Dicke model of 50 + 1 qubits with a direct dipole coupling

Qubits with Pauli matrices X, Y, Z form groups of N = 50 and 1, and Σₛ sums over group s. They couple to an untruncated mode through q = a + a† and yₛ = ΣₛXᵢ/√Nₛ. In units of a's quantum,
H = a†a + 0.125Σ₁Zᵢ + 0.75Σ₂Zᵢ + 0.2qy₁ + 0.3qy₂ + 0.1y₁y₂.
Enclose the ground energy E over all spin sectors, and ⟨q²⟩.

Bounds and percentage ranges are rounded outwards (lower ends down, upper ends up), and product states' energies are rounded up. Gaps and percentage errors come from the printed numbers.

With |A|² = A†A, a†a = |a − a†|²/4 + q²/4 − 1/2, so the commuting coordinates x = (q, y₁, y₂) have the potential xᵀKx/4, with K = [1, 0.4, 0.6; 0.4, 0, 0.2; 0.6, 0.2, 0]. The qubits' splittings are Δ = 0.25, 1.5. If each group were an oscillator (Holstein–Primakoff), the squared frequencies would be the eigenvalues of diag(1, 0.25, 1.5)(K + diag(0, 0.25, 1.5)), so z³ − 3.3125z² + 1.858125z − 0.037875 = 0 and z ≈ 0.0212, 0.687, 2.60. The unrounded roots estimate E as (Σ√z − 2.75)/2 − 7 ≈ −7.08097. A product state with ⟨X⟩ = 0, 0, and each mode in its best Gaussian state, gives E ≤ −7.00000. Ritz's method on 992 permutation-symmetric states about it gives E ≤ −7.07816, a gain of C ≈ 0.0782.

From below, subtract |A|²/4 for one operator A on each mode and each qubit, as if the ground state were a Gaussian in x.
For a: A = (a − a†) + 0.942q + 0.333y₁ + 0.247y₂. Its commutator leaves (0.942 − 1)/2 = −0.029.
For a qubit of group 1: A = −icY + 0.504(X − y₁/√50) + (0.166q + 0.367y₁ + 0.035y₂)/√50. Its own X has the weight 0.504 + (0.367 − 0.504)/50 = 0.50126, so c = 0.25/0.50126 ≈ 0.498743 makes the commutator supply 0.125Z. In the sum over the group, Σ(X − y/√N)² = N − y² and its cross terms cancel, so the group costs 50(c² + 0.504²)/4 ≤ 6.28451.
For the single qubit: A = −icY + 0.289q + 0.083y₁ + 1.244y₂, with c = 1.5/1.244. Adding 1.27²(y₂² − 1)/4 = 0 makes its cost (c² + 1.27²)/4 ≤ 0.76671.
Let W's rows be the linear forms in x that end each A. What is left of K is
K + diag(0, 0.504², 1.27²) − WᵀW = [0.001559, 0.001405, 0.002; 0.001405, 0.001549, 0.001652; 0.002, 0.001652, 0.00313].
That is positive semidefinite, with the nonzero pivots 0.0016, 2.8e-4, 4.8e-4, so E ≥ −0.029 − 6.28451 − 0.76671 = −7.08022.

With more digits, and with parts of W left out:
restriction | lower bound | gap/C | time
no x in the mode's A (adiabatic) | −7.506 | 5.5 | 20 ms
W diagonal | −7.538 | 5.9 | 20 ms
no q in the qubits' A | −7.140 | 0.79 | 10 ms
no y in the mode's A | −7.227 | 1.9 | 10 ms
no restriction | −7.07894 | 0.010 | 20 ms
The oscillator estimate is too low by 2.5% to 3.6% of C.

Re-optimized squares give H + 0.01q² ≥ −7.06585 and H − 0.01q² ≥ −7.09262. Subtracting E ≤ −7.07816 and dividing shows 1.231 ≤ ⟨q²⟩ ≤ 1.446 in the ground state, where a's vacuum has 1.

With one thing changed, and C taken afresh in each row:
change | product state's ⟨X⟩ | its energy | oscillator estimate | E | gap/C
mode–qubit couplings × 0.25 | 0, 0 | −7.000000 | −7.009592 | [−7.009534, −7.009487] | 0.0050
× 0.5 | 0, 0 | −7.000000 | −7.021221 | [−7.021041, −7.020944] | 0.0046
× 0.75 | 0, 0 | −7.00000 | −7.04285 | [−7.04227, −7.04201] | 0.0062
× 1.5 | 0.795, 0.867 | −7.989 | unstable | [−8.093, −8.032] | 1.4
× 2 | 0.943, 0.974 | −12.173 | unstable | [−12.230, −12.186] | 3.4
each N × 4 | 0, 0 | −28.00000 | −28.08097 | [−28.08043, −28.08017] | 0.0032
each N × 20 | 0, 0 | −140.000000 | −140.080971 | [−140.080864, −140.080806] | 7.2e-4